The one-dimensional soft-Coulomb model of H₄⁺

Three electrons on a continuous line repel by w(r) = 1/√(r² + 1), in atomic units. Fixed nuclei of charges 1, 1, 1 and 1 at x = −5, −1, 3 and 5 attract each with v(x) = −1/√((x + 5)² + 1) − 1/√((x + 1)² + 1) − 1/√((x − 3)² + 1) − 1/√((x − 5)² + 1). E is the lowest doublet, and E′ the lowest quartet. Nuclear repulsion is not included.

Bounds, including those on v, orbital energies and Onsager's cost, are rounded outwards (lower ones down, upper ones up). Gaps and the percentage recovered come from the printed numbers.

Cutting the line at ±14 with Neumann conditions can only lower E, and v ≥ −0.321 outside. With one, two or three electrons out there, their repulsion dropped and the rest bounded as below, the energy is at least −2.747 − 0.321 = −3.068, −1.589 − 2 × 0.321 = −2.231 or −3 × 0.321 = −0.963. So a lower bound for |x| < 14 holds on the whole line, up to −3.068.

At the nuclei, v(−5) = −1 − 1/√17 − 1/√65 − 1/√101 = −1.466, v(−1) = −1/√17 − 1 − 1/√17 − 1/√37 = −1.649, v(3) = −1/√65 − 1/√17 − 1 − 1/√5 = −1.814 and v(5) = −1/√101 − 1/√37 − 1/√5 − 1 = −1.711. Inside the cuts, orbitals 1 to 4 have energies of at least −1.589, −1.369, −1.193, −1.112. Dropping w gives E ≥ −2 × 1.589 − 1.369 = −4.547.

Onsager: w is positive definite, so the three electrons with countercharges 0.6, 0.7, 0.8 and 0.6 at −5, −1, 3 and 5 have energy ≥ 0, self-terms included. In place of their repulsion, v becomes −0.4/√((x + 5)² + 1) − 0.3/√((x + 1)² + 1) − 0.2/√((x − 3)² + 1) − 0.4/√((x − 5)² + 1), at a cost of ½(3 + 0.6² + 0.7² + 0.8² + 0.6²)w(0) + 0.48w(2) + 0.98w(4) + 0.42w(6) + 0.48w(8) + 0.36w(10) ≤ 3.042. The new levels inside the cuts give E ≥ −2 × 0.449 − 0.401 − 3.042 = −4.341, recovering 21% of w's effect (about 0.988).

A preliminary trial state gives E ≤ −3.55. Bazley's inequality w ≥ P[P(w + c)⁻¹P]⁻¹P − c holds for any projection P and shift c > 0. If P keeps the orbital products with energy under the cutoff −3.55 + 3c, all others stay at or above −3.55, and a finite matrix gives the bound. Projected singly, the pairs in the orbitals (1,1,2), even or odd under exchange, would trade means for harmonic means:
pair | number | ⟨w⟩ | 1/⟨1/(w + 0.05)⟩ − 0.05
(1,1) even | 1 | 0.659 | 0.562
(1,2) odd | 1.5 | 0.284 − 0.038 ≈ 0.246 | 0.216
(1,2) even | 0.5 | 0.284 + 0.038 ≈ 0.322 | 0.244
First order is about −4.547 + 0.659 + 1.5 × 0.246 + 0.5 × 0.322 ≈ −3.358. The cutoff −3.4 keeps 42 doublets and gives −3.565. The best trial state's main configurations in the first eight orbitals have these uncertified weights.
orbitals | energy | in that matrix's lowest state | in the best trial state
(1,1,2) | −2 × 1.589 − 1.369 = −4.547 | 0.3556 | 0.3285
(1,1,3) | −2 × 1.589 − 1.193 = −4.371 | 0.3048 | 0.2941
(1,1,4) | −2 × 1.589 − 1.112 = −4.290 | 0.1290 | 0.1276
(1,2,4) | −1.589 − 1.369 − 1.112 = −4.070 | 0.0748 | 0.0844
(1,2,3) | −1.589 − 1.369 − 1.193 = −4.151 | 0.0419 | 0.0507
(2,2,3) | −2 × 1.369 − 1.193 = −3.931 | 0.0186 | 0.0211
(1,2,2) | −1.589 − 2 × 1.369 = −4.327 | 0.0110 | 0.0149
all others | – | 0.0643 | 0.0787

Rayleigh–Ritz with walls at ±14 gives upper bounds, and gaps are relative to w's effect, 0.988.
c | cutoff | Neumann states | lower | upper | gap | time
0.05 | −3.4 | 42 | −3.5648 | −3.5562 | 0.87% | 50 ms
0.2 | −2.95 | 105 | −3.5614 | −3.5575 | 0.39% | 70 ms
0.5 | −2.05 | 380 | −3.5596 | −3.5585 | 0.11% | 0.16 s
1 | −0.55 | 1367 | −3.55901 | −3.55878 | 0.023% | 1.6 s
At the fixed cutoff −2.05, c = 0.025 gives −3.56058, c = 0.25 gives −3.55988, c = 0.5 gives −3.55954 and c = 0.55 gives only the omitted states' −2.05 − 3 × 0.55 = −3.7. Altogether −3.55901 ≤ E ≤ −3.55878.

The same method encloses the other state.
state | bound without w (inside the cuts) | main orbitals and weight | lower | upper | minus E
lowest quartet | −4.151 | (1,2,3), 62% | −3.495391 | −3.495366 | [0.063389, 0.063644]

Moving the four nuclei gives:
spacings | nuclear repulsion | that plus E | E′ − E
3, 3, 1 | 1.8879 | [−2.2678, −2.2664] | [0.21069, 0.21240]
3.5, 3.5, 1.5 | 1.5585 | [−2.27377, −2.27285] | [0.12391, 0.12499]
4, 4, 2 | 1.320222 | [−2.23879, −2.23855] | [0.063389, 0.063644]
4.5, 4.5, 2.5 | 1.1437 | [−2.19438, −2.19396] | [0.02643, 0.02696]
5.5, 5.5, 3.5 | 0.9023 | [−2.12398, −2.12386] | [0.00334, 0.00350]
So along this path the total has a local minimum between (3, 3, 1) and (4, 4, 2).